The anatomy of a DQG certificate for diphosphane (H₂PPH₂) with P1–P2 at 3.3 Å, (10e, 10o)

The model geometry is C2h, with these bond lengths in Å: P1–P2 2.25; P1–H1, P1–H2, P2–H3, P2–H4 1.43. Angle: H1–P1–P2 93°. Dihedrals: H2–P1–P2–H3 −88°, H1–P1–P2–H3 180°. From there P1–P2 is set to 3.3 Å, the pieces moving rigidly. H is the Coulomb Hamiltonian of 10 electrons in the 10 natural orbitals of a ¹Ag CASSCF/cc-pVDZ solution, with 12 inner orbitals (5 ag, 1 bg, 1 au, 5 bu) kept full. This finite model is defined by its integrals in double precision, and its lower bounds say nothing about the continuum.

Orbitals (C2h labels; main atomic weights):
1 (bu): mixed; P 3p 49%, H 1s 44%
2 (ag): mixed; P 3p 50%, H 1s 44%
3 (au): mixed; H 1s 52%, P 3p 46%
4 (bg): mixed; H 1s 54%, P 3p 44%
5 (ag): σ(P1–P2); P 3p 100%
6 (bu): σ*(P1–P2); P 3p 99%
7 (au): mixed; P 3p 50%, H 1s 47%
8 (bg): mixed; P 3p 52%, H 1s 45%
9 (bu): σ*(P–P, P–H); H 1s 52%, P 3p 31%
10 (ag): σ*(P–H); H 1s 50%, P 3p 33%

The determinant Φ with occupations |2222200000⟩ lies at −683.7017 hartree. E is H's lowest singlet eigenvalue, in millihartree (mEh) from there, and −E will be called the correlation energy. Which spin and symmetry blocks of the D, Q and G conditions carry the lower bound, and which squares hold its slack?

Energy bounds are rounded outwards (lower ones down, upper ones up). The gaps and percentages that follow come from the printed numbers, except the channels' shares in Φ and Ψ, which are rounded to add up to 100%.

⟨H⟩ is linear in the one- and two-electron density matrices (the moments), so its minimum under conditions that every state obeys is a lower bound, here certified in interval arithmetic. The minimizing moments are called the optimum. With annihilators a, occupations n = a†a and their total N, ⟨B†B⟩ ≥ 0 for any linear combination B of monomials aa (D), a†a† (Q) or a†a (G). For aaa (T1) or a†aa (T2), the three-electron terms cancel in ⟨B†B + BB†⟩ ≥ 0. T2′ is ⟨B†B + CC†⟩ ≥ 0, where C is of type a†aa and B adds single annihilators to it. The moments are spin-invariant, and obey the sum rules ⟨X(N − 10)⟩ = ⟨XS_z⟩ = 0 for X = 1 or a†a. So the 10 electrons form 15 singlet and 30 triplet pairs, as do the 10 holes. The singlet operators are P(p,q) = (a_p↑a_q↓ + a_q↑a_p↓)/√2, P(p,p) = a_p↑a_p↓ and C(p,q) = (a†_p↑a_q↑ + a†_p↓a_q↓)/√2, and the triplets are represented by R(p,q) = a_p↑a_q↑ and M(p,q) = a†_p↑a_q↓. Each condition thus splits into a singlet and a triplet channel, which are matrices with a row for each operator.

Full CI (4,936 ¹Ag functions) gives a state Ψ with the leading weights |2222200000⟩ 0.799, |2222020000⟩ 0.151, |2211201100⟩ 0.0042, |1122200011⟩ 0.0028, |2121201010⟩ 0.0023, |2211200011⟩ 0.0022 and occupations 1.979, 1.978, 1.973, 1.972, 1.678, 0.322, 0.025, 0.024, 0.024, 0.024. Ψ proves E ≤ −118.1126 and is numerically exact, so a lower bound's gap to that is its own slack. DQG gives E ≥ −125.09 in 0.3 s, a gap of 6.9774 mEh, or 5.9% of the correlation energy.

The multipliers found write H − L = Σ w B†B, with L the bound and w ≥ 0 in mEh, up to the sum rules and the spin average. So in Φ the squares add up to −L = 125.09 mEh. These are the largest, with the leading terms of each normalized B (all such details are uncertified).
block | terms of B that annihilate Φ | its other terms | w | ⟨B†B⟩ in Φ | product
G singlet Bu | 0.36 C(10,9) + 0.36 C(9,10) − 0.34 C(1,2) + … | −0.12 C(6,5) + … | 1525 | 0.014 | 21.4
G singlet Bu | 0.51 C(3,8) − 0.48 C(1,10) + 0.47 C(4,7) + … | 0.14 C(6,5) + 0.07 C(8,3) + 0.07 C(7,4) − 0.06 C(10,1) + 0.06 C(9,2) + … | 510 | 0.036 | 18.4
G triplet Bu | 0.51 M(2,9) − 0.51 M(1,10) + 0.48 M(4,7) + … | −0.06 M(7,4) − 0.06 M(8,3) − 0.06 M(9,2) + 0.06 M(10,1) − 0.04 M(6,5) | 774 | 0.016 | 12.4
G triplet Bu | 0.46 M(5,6) − 0.33 M(3,4) − 0.33 M(4,3) + … | −0.21 M(6,5) + … | 264 | 0.043 | 11.4
That is 51% of the sum.

In Ψ they add up to the gap, and the bound would be exact if every B annihilated Ψ. These are the largest there.
block | terms of B that annihilate Φ | its other terms | w | ⟨B†B⟩ in Ψ | product
G singlet Ag | 0.74 C(6,9) − 0.54 C(2,5) − 0.29 C(5,10) + … | 0.03 C(4,4) − 0.02 C(3,3) − 0.02 C(1,1) + 0.01 C(6,1) + 0.01 C(5,5) + … | 43.9 | 0.010 | 0.439
G singlet Au | 0.44 C(7,10) − 0.42 C(3,2) − 0.40 C(4,1) + … | 0.01 C(10,3) − 0.01 C(7,2) − 0.01 C(9,4) + … | 66.3 | 0.0062 | 0.411
G triplet Bu | 0.51 M(2,9) − 0.51 M(1,10) + 0.48 M(4,7) + … | −0.06 M(7,4) − 0.06 M(8,3) − 0.06 M(9,2) + 0.06 M(10,1) − 0.04 M(6,5) | 774 | 0.00052 | 0.402
G singlet Bg | 0.42 C(8,10) − 0.42 C(7,9) − 0.42 C(3,1) + … | −0.01 C(9,3) + … | 55.8 | 0.0063 | 0.352
That is 23% of the sum.

Each channel's share of those two sums, over all its squares before rounding, and the bound without it:
channel | rows | in Φ | in Ψ | E ≥ without it | factor on the gap
D singlet | 55 | 5% | 13% | −129.88 | ×1.69
D triplet | 45 | < 1% | 6% | −125.20 | ×1.02
Q singlet | 55 | 6% | 5% | −128.95 | ×1.55
Q triplet | 45 | < 1% | 2% | −125.12 | ×1.00
G singlet | 100 | 49% | 51% | −2138 | ×289
G triplet | 100 | 40% | 23% | −140.5 | ×3.21

Without the G singlet, the optimum violates G, for example on orbitals 7, 8 [mixed]. Take B₁ = a†₈↓a₇↓ and B₂ = a†₇↑a₈↑.
rounded mean of | Ψ | optimum
B₁†B₁ = n₇↓(1−n₈↓) = n₇↓ − n₇↓n₈↓ | 0.012 | 0.083
B₂†B₂ = (1−n₇↑)n₈↑ = n₈↑ − n₇↑n₈↑ | 0.012 | 0.080
B₁†B₂ = a†₇↓a₈↓a†₇↑a₈↑ = a†₇↑a†₇↓a₈↓a₈↑ | 0.003 | −0.290
In the last column the cross term's size exceeds the Cauchy–Schwarz limit √(0.083×0.080) = 0.081. For B = B₁ + B₂, ⟨B†B⟩ = 0.083 + 0.080 − 2×0.290 = −0.417, against 0.030 in Ψ.

Without the G triplet, the optimum violates G, for example on orbitals 3, 4 [mixed]. Take B₁ = a†₄↑a₃↓ and B₂ = a†₃↑a₄↓.
rounded mean of | Ψ | optimum
B₁†B₁ = n₃↓(1−n₄↑) = n₃↓ − n₃↓n₄↑ | 0.010 | 0.002
B₂†B₂ = (1−n₃↑)n₄↓ = n₄↓ − n₃↑n₄↓ | 0.009 | 0.001
B₁†B₂ = a†₃↓a₄↑a†₃↑a₄↓ = −a†₃↑a†₃↓a₄↓a₄↑ | −0.004 | −0.007
In the last column the cross term's size exceeds the Cauchy–Schwarz limit √(0.002×0.001) = 0.001. For B = B₁ + B₂, ⟨B†B⟩ = 0.002 + 0.001 − 2×0.007 = −0.011, against 0.011 in Ψ.

Without the D singlet, the optimum violates D, for example on orbitals 5 [σ(P1–P2)], 6 [σ*(P1–P2)], 9 [σ*(P–P, P–H)] and 10 [σ*(P–H)]. Take B₁ = a₁₀↑a₉↓ and B₂ = a₆↓a₅↑.
rounded mean of | Ψ | optimum
B₁†B₁ = n₉↓n₁₀↑ | 0.003 | 0.004
B₂†B₂ = n₅↑n₆↓ | 0.001 | 0.004
B₁†B₂ = a†₉↓a†₁₀↑a₆↓a₅↑ | 0.000 | −0.017
In the last column the cross term's size exceeds the Cauchy–Schwarz limit √(0.004×0.004) = 0.004. For B = B₁ + B₂, ⟨B†B⟩ = 0.004 + 0.004 − 2×0.017 = −0.026, against 0.004 in Ψ.

Without the Q singlet, the optimum violates Q, for example on orbitals 3, 4 [mixed], 5 [σ(P1–P2)] and 6 [σ*(P1–P2)]. Take B₁ = a†₃↑a†₄↓ and B₂ = a†₅↓a†₆↑.
rounded mean of | Ψ | optimum
B₁†B₁ = (1−n₃↑)(1−n₄↓) = 1 − n₃↑ − n₄↓ + n₃↑n₄↓ | 0.004 | 0.005
B₂†B₂ = (1−n₅↓)(1−n₆↑) = 1 − n₅↓ − n₆↑ + n₅↓n₆↑ | 0.001 | 0.001
B₁†B₂ = a₄↓a₃↑a†₅↓a†₆↑ = a†₅↓a†₆↑a₄↓a₃↑ | 0.000 | 0.020
In the last column the cross term's size exceeds the Cauchy–Schwarz limit √(0.005×0.001) = 0.002. For B = B₁ − B₂, ⟨B†B⟩ = 0.005 + 0.001 − 2×0.020 = −0.034, against 0.005 in Ψ.

Dropping a single symmetry block of G gives these lower bounds, and factors on the gap.
symmetry | rows | singlet | triplet
Ag | 26 | −152.5 (×4.93) | −134.05 (×2.28)
Bg | 24 | −131.29 (×1.89) | −128.95 (×1.55)
Au | 24 | −133.60 (×2.22) | −128.96 (×1.55)
Bu | 26 | −2127 (×288) | −138.5 (×2.92)

Adding three-index channels to DQG, one at a time:
added | rows | E ≥ | gap closed | seconds
T1 doublet | 330 | −119.661 | 78% | 0.8
T1 quartet | 120 | −124.48 | 8.7% | 0.4
T2′ doublet | 1010 | −118.1658 | 99.2% | 5.2
T2′ quartet | 450 | −119.502 | 80% | 1.1
all four | 1910 | −118.1644 | 99.3% | 7.8